Temple and Schur bounds for Cu₄Ni as a 5-site fragment of the triangular lattice

Sites 1, 2, 3, 5 are Cu²⁺ (s = 1/2); site 4 is Ni²⁺ (s = 1). H = Σ J Sᵢ·Sⱼ over 5 bonds (model values, cm⁻¹):
J = 60 on 1–4, 3–4, 4–5
J = 10 on 2–3
J = 8 on 1–3
Bound E(S), the lowest energy of total spin S, and find the ground state's spin.

Bounds are rounded outwards (lower ones down, upper ones up), and the squared elements w and the terms of Schur's sum are rounded up. Errors and differences come from the printed numbers.

With S(…) summing spins, H is H₀ = 8 S₁·S₃ + 60 S(1,3,5)·S₄ plus V = 10 S₂·S₃. If S(1,3), S(1,3,5) and S(1,3,4,5) have spins a, b and c, H₀ has Kambe's levels ε = 4 a(a+1) − 30 b(b+1) + 30 c(c+1) − 66. Also 10 S₂·S₃ ≥ −10×(1/2)×(1/2 + 1) = −7.5.

By Weyl, a sector's nth level is at least its nth ε − 7.5; ρ is this bound for n = 2. Its first Kambe state has ⟨H⟩ = η ≥ E, where each bond of V adds J × projection factors × the dot product of the groups it joins. V's squared elements w to other states follow from 6j symbols, and only nonzero ones are listed. Temple gives E ≥ η − Σw/(ρ − η) if η < ρ. The Schur complement gives E ≥ L if L < ρ and Σ w/(ε − 7.5 − L) ≤ η − L.

S = 0, 3 multiplets: (a, b, c) = (1, 3/2, 1/2) at ε = −148, (0, 1/2, 1/2) at −66, (1, 1/2, 1/2) at −58.
  η = −148 + 10×(5/9)×(−3/4) = −913/6, between −152.1667 and −152.1666, and ρ = −73.5.
  To (0, 1/2, 1/2) at −66: w = 10²×1/6 < 16.67
  To (1, 1/2, 1/2) at −58: w = 10²×1/18 < 5.556
  Temple: E ≥ −152.1667 − 22.226/78.6666 ≥ −152.450.
  Schur: L = −152.442 works, as 16.67/78.942 + 5.556/86.942 ≤ 0.2112 + 0.064 = 0.2752 ≤ 0.2753.

S = 1, 6 multiplets: (a, b, c) = (1, 3/2, 1/2) at ε = −148, (0, 1/2, 1/2) at −66, (1, 1/2, 1/2) at −58, (1, 3/2, 3/2) at −58, …
  η = −148 + 10×(5/9)×(1/4) = −2639/18, between −146.6112 and −146.6111, and ρ = −73.5.
  To (0, 1/2, 1/2) at −66: w = 10²×1/54 < 1.852
  To (1, 1/2, 1/2) at −58: w = 10²×1/162 < 0.6173
  To (1, 3/2, 3/2) at −58: w = 10²×5/81 < 6.173
  To (0, 1/2, 3/2) at 24: w = 10²×1/108 < 0.926
  To (1, 1/2, 3/2) at 32: w = 10²×1/324 < 0.3087
  Temple: E ≥ −146.6112 − 9.877/73.1111 ≥ −146.747.
  Schur: L = −146.728 works, as 1.852/73.228 + 0.6173/81.228 + 6.173/81.228 + 0.926/163.228 + 0.3087/171.228 ≤ 0.0253 + 0.0076 + 0.076 + 0.0057 + 0.0019 = 0.1165 ≤ 0.1168.

Diagonalization certifies −152.4208 ≤ E(0) ≤ −152.4207. Errors from that upper end, relative to η − E ≈ −152.1666 + 152.4207 = 0.2541, with Schur and Ritz keeping the lowest Kambe states exactly:
  Weyl: ≥ −155.5 (1212%)
  Temple: ≥ −152.450 (12%)
  1 state: ≥ −152.442 (8.4%), ≤ −152.1666 (100%)
  2 states: ≥ −152.4272 (2.6%), ≤ −152.359 (24%)
Second-order perturbation theory, −152.1666 − 16.67/82 − 5.556/90 ≈ −152.432, is too low by 4.4% of η − E.

For other spins Weyl gives E(2) ≥ −65.5 from (1, 3/2, 3/2), E(3) ≥ 84.5 from (1, 3/2, 5/2). So S = 0 is lowest, by between −146.728 + 152.4207 = 5.6927 and −146.6111 + 152.4208 = 5.8097 cm⁻¹.